Bottom of the lowest band, from local energies, in a one-dimensional lattice without a centre of inversion

A particle in the infinite continuum has H = −∇² + V, where

V = 0.3 C₁ − 0.1 C₂ − 0.2 C₃ + 0.1 C₄
C₁ = cos x
C₂ = cos 2x
C₃ = sin 2x
C₄ = cos 3x

Here x is the position times the lattice's wave number b, and energies are in units of ħ²b²/2m. Bound the least energy E₀, which is measured from V's mean.

Bounds are rounded outwards (lower ones down, upper ones up). Percentages come from the printed numbers.

Term by term V ≥ −(0.3×1 + 0.1×1 + 0.2×1 + 0.1×1) = −0.7, and subdividing the cell proves V ≥ v = −0.548. To improve on E₀ ≥ −0.548, write H = (∇ + ∇S)†·(∇ + ∇S) + ε, with S real and periodic. Here ε = V + ∇²S − |∇S|² is the local energy of exp(−S). The first term is nonnegative and annihilates exp(−S), so min ε ≤ E₀ ≤ max ε (Barta).

Build S from C₁, C₂, C₃ and C₄. Each symmetrized wave C below has −∇²C = tC, so its coefficient in ∇Cᵢ·∇Cⱼ is that in CᵢCⱼ times (tᵢ + tⱼ − t)/2.

wave | t | size at most
C₁ | 1 | 1
C₂ | 4 | 1
C₃ | 4 | 1
C₄ | 9 | 1
C₅ = sin x | 1 | 1
C₆ = sin 3x | 9 | 1
C₇ = cos 4x | 16 | 1
C₈ = sin 4x | 16 | 1
C₉ = cos 5x | 25 | 1
C₁₀ = sin 5x | 25 | 1
C₁₁ = cos 6x | 36 | 1

C₁² = 1/2 + (1/2) C₂, so |∇C₁|² = 1/2 − (1/2) C₂
C₁C₂ = (1/2) C₁ + (1/2) C₄, so ∇C₁·∇C₂ = C₁ − C₄
C₁C₃ = (1/2) C₅ + (1/2) C₆, so ∇C₁·∇C₃ = C₅ − C₆
C₁C₄ = (1/2) C₂ + (1/2) C₇, so ∇C₁·∇C₄ = (3/2) C₂ − (3/2) C₇
C₂² = 1/2 + (1/2) C₇, so |∇C₂|² = 2 − 2 C₇
C₂C₃ = (1/2) C₈, so ∇C₂·∇C₃ = −2 C₈
C₂C₄ = (1/2) C₁ + (1/2) C₉, so ∇C₂·∇C₄ = 3 C₁ − 3 C₉
C₃² = 1/2 − (1/2) C₇, so |∇C₃|² = 2 + 2 C₇
C₃C₄ = −(1/2) C₅ + (1/2) C₁₀, so ∇C₃·∇C₄ = −3 C₅ − 3 C₁₀
C₄² = 1/2 + (1/2) C₁₁, so |∇C₄|² = 9/2 − (9/2) C₁₁

For S = s₁C₁ + s₂C₂ + s₃C₃ + s₄C₄, ε has mean −0.5 s₁² − 2 s₂² − 2 s₃² − 4.5 s₄², and its terms include C₁ times 0.3 − s₁ − 2 s₁s₂ − 6 s₂s₄, C₂ times −0.1 − 4 s₂ + 0.5 s₁² − 3 s₁s₄, C₃ times −0.2 − 4 s₃ and C₄ times 0.1 − 9 s₄ + 2 s₁s₂.

The coefficients 0.3, −0.025, −0.05 and 1/90 would make ∇²S cancel V. Tuned for a term-by-term estimate, S = 0.31 C₁ − 0.015 C₂ − 0.05 C₃ + 0.01 C₄ gives
ε = −0.05395 + 0.0002 C₁ − 0.00125 C₂ + 0.0007 C₄ + 0.028 C₅ − 0.031 C₆ + 0.00475 C₇ + 0.003 C₈ − 0.0009 C₉ − 0.003 C₁₀ + 0.00045 C₁₁.
The waves add up to at most 0.07325 in size, so E₀ ≥ −0.1272.

Tuned for the true minimum, S = 0.3 C₁ − 0.012 C₂ − 0.045 C₃ + 0.009 C₄ gives
ε = −0.0497025 + 0.007848 C₁ − 0.0151 C₂ − 0.02 C₃ + 0.0118 C₄ + 0.02457 C₅ − 0.027 C₆ + 0.004338 C₇ + 0.00216 C₈ − 0.000648 C₉ − 0.00243 C₁₀ + 0.0003645 C₁₁.
At x = 3π/2, ε ≈ −0.0798, and subdivision proves −0.0844 ≤ ε ≤ 0.028 everywhere.

Since min ε is concave in S, it can be maximized numerically, and then proved by subdivision. The listed waves join S in order of their terms' sizes in the last ε above. The shortfall is measured from the upper end of −0.054368 ≤ E₀ ≤ −0.054367, which Ritz's method and a Schur complement give in 53 fully symmetric functions (the ground state is positive, so it has that symmetry).

waves in S | rounded coefficients of C₁, C₂, C₃, C₄ | E₀ ≥ | relative shortfall | time
C₁, C₂, C₃ and C₄ | 0.30, −0.012, −0.045, 0.009 | −0.0829 | 52% | 13 ms
+ C₅, C₆ | 0.31, −0.015, −0.047, 0.010 | −0.0611 | 12% | 19 ms
+ C₇, C₈, C₁₀ | 0.31, −0.015, −0.047, 0.010 | −0.0559 | 2.8% | 42 ms
+ C₉, C₁₁ | 0.31, −0.015, −0.047, 0.010 | −0.05493 | 1.0% | 46 ms
+ 11 more from the previous row's ε | 0.31, −0.015, −0.047, 0.010 | −0.05464 | 0.50% | 64 ms

The dual of the first row minimizes the energy over densities subject only to the uncertainty relation ⟨−∇²⟩ ≥ (1/4) ⟨C₁⟩²/⟨1/2 − (1/2) C₂⟩ and those for other mixtures of C₁, C₂, C₃ and C₄. These means are uncertified:

mean of | relaxed density | ground state
C₁ | −0.36 | −0.30
C₂ | 0.085 | 0.063
C₃ | 0.21 | 0.05
C₄ | 0.009 | −0.018
−∇² | 0.074 | 0.055

Second-order perturbation theory gives −0.3²×(1/2)/1 − 0.1²×(1/2)/4 − 0.2²×(1/2)/4 − 0.1²×(1/2)/9 ≈ −0.05181, which is provably too high, by about 4.7% of |E₀|.